The best order of 7 unequal parallel dipoles on a ring

7 classical particles move on a circle of radius 1: 2 of kind A (moment q = 1), 2 of kind B (moment q = 2), 1 of kind C (moment q = 6) and 2 of kind D (moment q = 9). A pair at chord distance r adds qq′/r³. Find the order in the ground state, and enclose its energy E₀.

Bounds, including the cost of other orders, are rounded outwards (lower ones down, upper ones up), and the closest rival's energy down and its slack up. Percentages come from the printed bounds.

Clusters first. Each pair is best off diametrically opposite, which gives AA 1 × 0.125, AB 4 × 0.25, AC 2 × 0.75, AD 4 × 1.125, BB 1 × 0.5, BC 2 × 1.5, BD 4 × 2.25, CD 2 × 6.75, DD 1 × 10.125. So E₀ ≥ 43.25. The sum of a triple's three such pair energies has the minimum (certified as below) AAB 0.943 (×2), AAC 2.255 (×1), AAD 3.181 (×2), ABB 1.503 (×2), ABC 3.503 (×4), ABD 4.909 (×8), ACD 11.163 (×4), ADD 15.601 (×2), BBC 5.142 (×1), BBD 7.112 (×2), BCD 14.856 (×4), BDD 20.233 (×2), CDD 36.079 (×1). Each pair lies in 5 triples, and dividing the total by 5 gives E₀ ≥ 59.59. The 35 clusters of 4, divided by 10, give 78.24. The 21 clusters of 5, divided by 10, give 100.92.

In a fixed cyclic order a pair's angle θ stays between 0 and 2π, and with r = 2 sin(θ/2) its energy has a second derivative of at least (3/32)qq′. Under shifts δ with Σqδ = 0, the pairs' Taylor terms ½ × (3/32)qq′(δ − δ′)² add up to (45/32)Σqδ², as Σq = 30. So trial angles with net torques G (per radian) bound their whole order by E ≥ E_trial − Σ (8/45)G²/q. Take ACADBBD at 0, 47.6, 95.1, 147.7, 206.8, 248.3, 307.4 degrees. For each later particle, a row gives the distance, the pair energy and the torque on that particle, each calculated from the angles.
A₁ | 0.807, 11.4126, 38.8137 | 1.476, 0.3112, 0.4269 | 1.921, 1.2694, 0.5514 | 1.946, 0.2716, −0.0971 | 1.655, 0.4411, −0.4488 | 0.886, 12.934, −39.2549
C₂ | 0.805, 11.4806, 39.1375 | 1.533, 14.9827, 18.8245 | 1.967, 1.5764, 0.434 | 1.967, 1.5757, −0.4317 | 1.534, 14.9499, −18.75
A₃ | 0.886, 12.934, 39.2549 | 1.655, 0.4411, 0.4488 | 1.946, 0.2716, 0.0971 | 1.921, 1.2694, −0.5514
D₄ | 0.986, 18.7568, 49.6277 | 1.539, 4.94, 6.1519 | 1.969, 10.6157, 2.8507
B₅ | 0.709, 11.2432, 44.5138 | 1.539, 4.94, 6.1519
B₆ | 0.986, 18.7568, 49.6277
particle | G | slack
A₁ | 0.0088 | 1.4×10⁻⁵
C₂ | −0.4006 | 0.0048
A₃ | 0.315 | 0.018
D₄ | 0.0005 | 4.9×10⁻⁹
B₅ | −0.2523 | 0.0057
B₆ | 0.2546 | 0.0058
D₇ | 0.074 | 0.00011
The rows' pair energies sum to 26.6399 + 44.5653 + 14.9161 + 34.3125 + 16.1832 + 18.7568. The minimum for ACADBBD is therefore in [155.339, 155.374].

trial for ACADBBD | lower | upper | gap/E₀
equal spacing | −646 | 164 | 521%
equilibrium rounded to 5° | −65 | 158 | 144%
equilibrium rounded to 1° | 152.0 | 155.5 | 2.3%
equilibrium rounded to 0.1° | 155.339 | 155.374 | 0.023%
Measured from the final upper bound, the cluster bounds leave 72%, 62%, 50% and 35%.

The closest rival, ABDACBD, taken at 0, 35.8, 94.8, 147.4, 194.9, 249, 308.7, has the torques −0.002, 0.25, 0.224, −0.317, 0.17, −0.068, −0.257, so it can't go below its energy less its slack, 155.748 − 0.027 = 155.721. Certifying all 48 orders (up to rotation and reflection) at their equilibria, in interval arithmetic, took 0.05 s. The table has the lowest 14 and the highest two.
rank | order | spacings, each to the nearest degree | E, at least
1 | ACADBBD | 48, 48, 53, 59, 42, 59, 53 | 155.3732
2 | ABDACBD | 36, 59, 53, 48, 54, 60, 51 | 155.748
3 | ABDBCAD | 36, 59, 60, 54, 48, 52, 51 | 155.749
4 | ACBBDAD | 47, 53, 41, 59, 53, 53, 53 | 155.755
5 | ABCBDAD | 36, 53, 54, 60, 53, 53, 51 | 156.124
6 | ABCADBD | 36, 53, 47, 52, 60, 60, 51 | 156.183
7 | AADBCBD | 31, 51, 60, 54, 54, 60, 51 | 156.370
8 | ABDADBC | 35, 59, 53, 53, 60, 54, 46 | 156.50
9 | ABDBDAC | 35, 59, 60, 60, 52, 47, 46 | 156.56
10 | AACBDBD | 30, 46, 54, 60, 60, 60, 51 | 157.19
11 | ABCDABD | 35, 53, 75, 51, 36, 59, 51 | 158.62
12 | ABCDBAD | 35, 53, 75, 59, 36, 51, 51 | 158.65
13 | ABBDACD | 35, 41, 58, 52, 48, 75, 51 | 158.82
14 | ABBDCAD | 35, 41, 58, 75, 47, 52, 51 | 158.85
47 | AABBDDC | 29, 33, 40, 57, 82, 74, 44 | 167.09
48 | AABCDDB | 28, 33, 51, 74, 82, 57, 34 | 168.22
The first equilibrium's energy is at most 155.3733. So 155.3732 ≤ E₀ ≤ 155.3733, and the ground state is ACADBBD. Any inequivalent order costs at least 0.37 more, about 0.24% of E₀.